A one-dimensional cluster A₃BC with contact forces

The real line holds three bosons A of mass 2, one particle B of mass 9 and a fixed centre C. H = Σpᵢ²/2mᵢ + Σgᵢⱼδ(xᵢ − xⱼ) over ten pairs (ħ = 1), where g(AA) = −1, g(AB) = −4, g(AC) = 1 and g(BC) = −1. Is A₃BC stable, and where is the bottom E of its spectrum?

Decimal bounds are rounded outwards (lower ones down, upper ones up). Percentages come from the printed bounds.

A pair of reduced mass μ has the cusp exp(−κ|x|), with κ = −μg: κ(AA) = 1 × 1 = 1, κ(AB) = 4 × 18/11 = 72/11, κ(AC) = −1 × 2 = −2 and κ(BC) = 1 × 9 = 9. So A₂ is bound at −½ × 1 × 1 = −1/2, AB is bound at −½ × 72/11 × 4 = −144/11 and BC is bound at −½ × 9 × 1 = −9/2.

Share each particle's kinetic energy equally among its attractive pairs (three for A, four for B), which then have reduced masses μ(AA) = 3, μ(AB) = 36/7 and μ(BC) = 36. Dropping the AC repulsion leaves E ≥ −Σμg²/2 = −2043/14 ≥ −145.9286.

Barta: E is at least the least Hψ/ψ of any positive ψ. The product ψ of the ten cusps cancels every δ, and decays in each gap at the rate a = Σκ of the pairs spanning it. With vᵢ = −∂ᵢ ln ψ/mᵢ, the ten orderings up to reflection have
ordering | a | v | Hψ/ψ = −Σ½mv² | probability, rounded to sum to 1
AAABC | 72/11, 122/11, 150/11, 3 | −36/11, −25/11, −14/11, 13/11, 0 | −5755/242 | 0.2614
AAACB | 72/11, 122/11, 150/11, 315/11 | −36/11, −25/11, −14/11, 0, 35/11 | −15259/242 | 0.0274
AABAC | 72/11, 122/11, 149/11, 3 | −36/11, −25/11, −3/11, 58/11, 0 | −10651/242 | 0.2631
AABCA | 72/11, 122/11, 149/11, 72/11 | −36/11, −25/11, −3/11, 0, 36/11 | −6515/242 | 0.1206
AACAB | 72/11, 122/11, 243/11, 315/11 | −36/11, −25/11, 0, −36/11, 35/11 | −17459/242 | 0.0169
AACBA | 72/11, 122/11, 243/11, 72/11 | −36/11, −25/11, 0, 19/11, 36/11 | −9683/242 | 0.0739
ABAAC | 72/11, 243/11, 149/11, 3 | −36/11, −19/11, 47/11, 58/11, 0 | −16987/242 | 0.1321
ABACA | 72/11, 243/11, 149/11, 72/11 | −36/11, −19/11, 47/11, 0, 36/11 | −12851/242 | 0.0606
ACAAB | 72/11, 149/11, 243/11, 315/11 | −36/11, 0, −47/11, −36/11, 35/11 | −20627/242 | 0.0138
BAAAC | 315/11, 243/11, 149/11, 3 | −35/11, 36/11, 47/11, 58/11, 0 | −24763/242 | 0.0302
The least value, in BAAAC, proves E ≥ −24763/242 ≥ −102.3265. The probabilities go as 1/Πa, and averaging with their unrounded values gives E ≤ −43.7049.

The v need not be a gradient. Squaring ∂ᵢ + mᵢvᵢ proves E ≥ −max Σ½mv² whenever the separation speeds of two neighbours, before and after their exchange, add up to at least −2g: 2 for AA, 8 for AB, −2 for AC and 2 for BC. The centre C keeps v = 0. The optimum rounds to this, with v reversed and negated in mirror images.
ordering | v | Σ½mv²
AAABC | −4.74, −3.74, −2.74, 1.34, 0 | 52.043
AAACB | −1, 0, 1, 0, 3.34 | 52.2002
AABAC | −4.28, −3.28, 0.66, 4.58, 0 | 52.0134
AABCA | −5, −3.89, −0.8, 0, 2.77 | 50.685
AACAB | −2.91, −1.54, 0, −0.91, 2.87 | 48.73385
AACBA | −3.04, −1.89, 0, 1.25, 5.56 | 50.75855
ABAAC | −4.45, −0.72, 3.34, 4.34, 0 | 52.1265
ABACA | −4.78, −1.18, 3.79, 0, 2.57 | 50.0832
ACAAB | −2.66, 0, −3.29, −2.14, 2.38 | 47.9691
BAAAC | −2.11, 2.16, 3.16, 4.16, 0 | 51.99125
In AABAC, for instance, AA has 2 × 1 = 2, AB has 3.94 + 4.06 = 8 with ABAAC, BA has 3.92 + 4.08 = 8 with AAABC and AC has −4.58 + 2.77 = −1.81 with AABCA. Hence E ≥ −52.2002.

For an upper bound, let the rate in a gap depend freely on the two groups that it separates: a = 8.7 for A–A₂BC, 19.3 for B–A₃C, 0.01 for C–A₃B, 15.1 for A₂–ABC, 15.1 for AB–A₂C, 8.7 for AC–A₂B and 19.3 for BC–A₃.
ordering | probability | v | Σ½mv² | contacts Σga
AAABC | 0.1551 | −4.35, −3.2, −2.1, 643/300, 0 | 54.24 | −8.7 − 15.1 − 77.2 − 0.01 = −101.01
AAACB | 0.0001 | −4.35, −3.2, −2.1, 0, 193/90 | 54.27 | −8.7 − 15.1 + 19.3 − 19.3 = −23.8
AABAC | 0.3442 | −4.35, −3.2, 32/45, 4.345, 0 | 50.32 | −8.7 − 60.4 − 34.8 + 0.01 = −103.89
AABCA | 0.0004 | −4.35, −3.2, 32/45, 0, 4.35 | 50.36 | −8.7 − 60.4 − 8.7 + 8.7 = −69.1
AACAB | 0.0001 | −4.35, −3.2, 0, −2.1, 193/90 | 54.27 | −8.7 + 15.1 + 15.1 − 77.2 = −55.7
AACBA | 0.0002 | −4.35, −3.2, 0, 32/45, 4.35 | 50.36 | −8.7 + 15.1 − 15.1 − 34.8 = −43.5
ABAAC | 0.3442 | −4.35, −32/45, 3.2, 4.345, 0 | 50.32 | −34.8 − 60.4 − 8.7 + 0.01 = −103.89
ABACA | 0.0004 | −4.35, −32/45, 3.2, 0, 4.35 | 50.36 | −34.8 − 60.4 + 8.7 + 8.7 = −77.8
ACAAB | 0.0002 | −4.35, 0, −3.2, −2.1, 193/90 | 54.27 | 8.7 + 8.7 − 15.1 − 77.2 = −74.9
BAAAC | 0.1551 | −193/90, 2.1, 3.2, 4.345, 0 | 54.22 | −77.2 − 15.1 − 8.7 + 0.01 = −100.99
The unrounded entries give E ≤ −51.4049, and sums of 3, 8 and 24 such functions, with identical particles told apart and then symmetrized, give −51.4158, −51.4192 and −51.4308 (1.4 s).

Against E ≤ −51.4308, relative gaps are 184% for shared kinetic energy, 99% for Barta and 1.2% for the unrounded v, whose bound is −52.0600 (10 ms). Dropping the AC repulsion lowers that to −57.825.

The same bound on the fragments gives thresholds of at least −51.4597 for C + A₃B, at least −31.1503 for A + A₂BC, at least −30.0787 for AC + A₂B, at least −16.0995 for A₂ + ABC, at least −13.5911 for AB + A₂C, −13/2 for BC + A₃ and at least −2.0001 for B + A₃C. The upper bound is not below the value for C + A₃B, so stability is left open.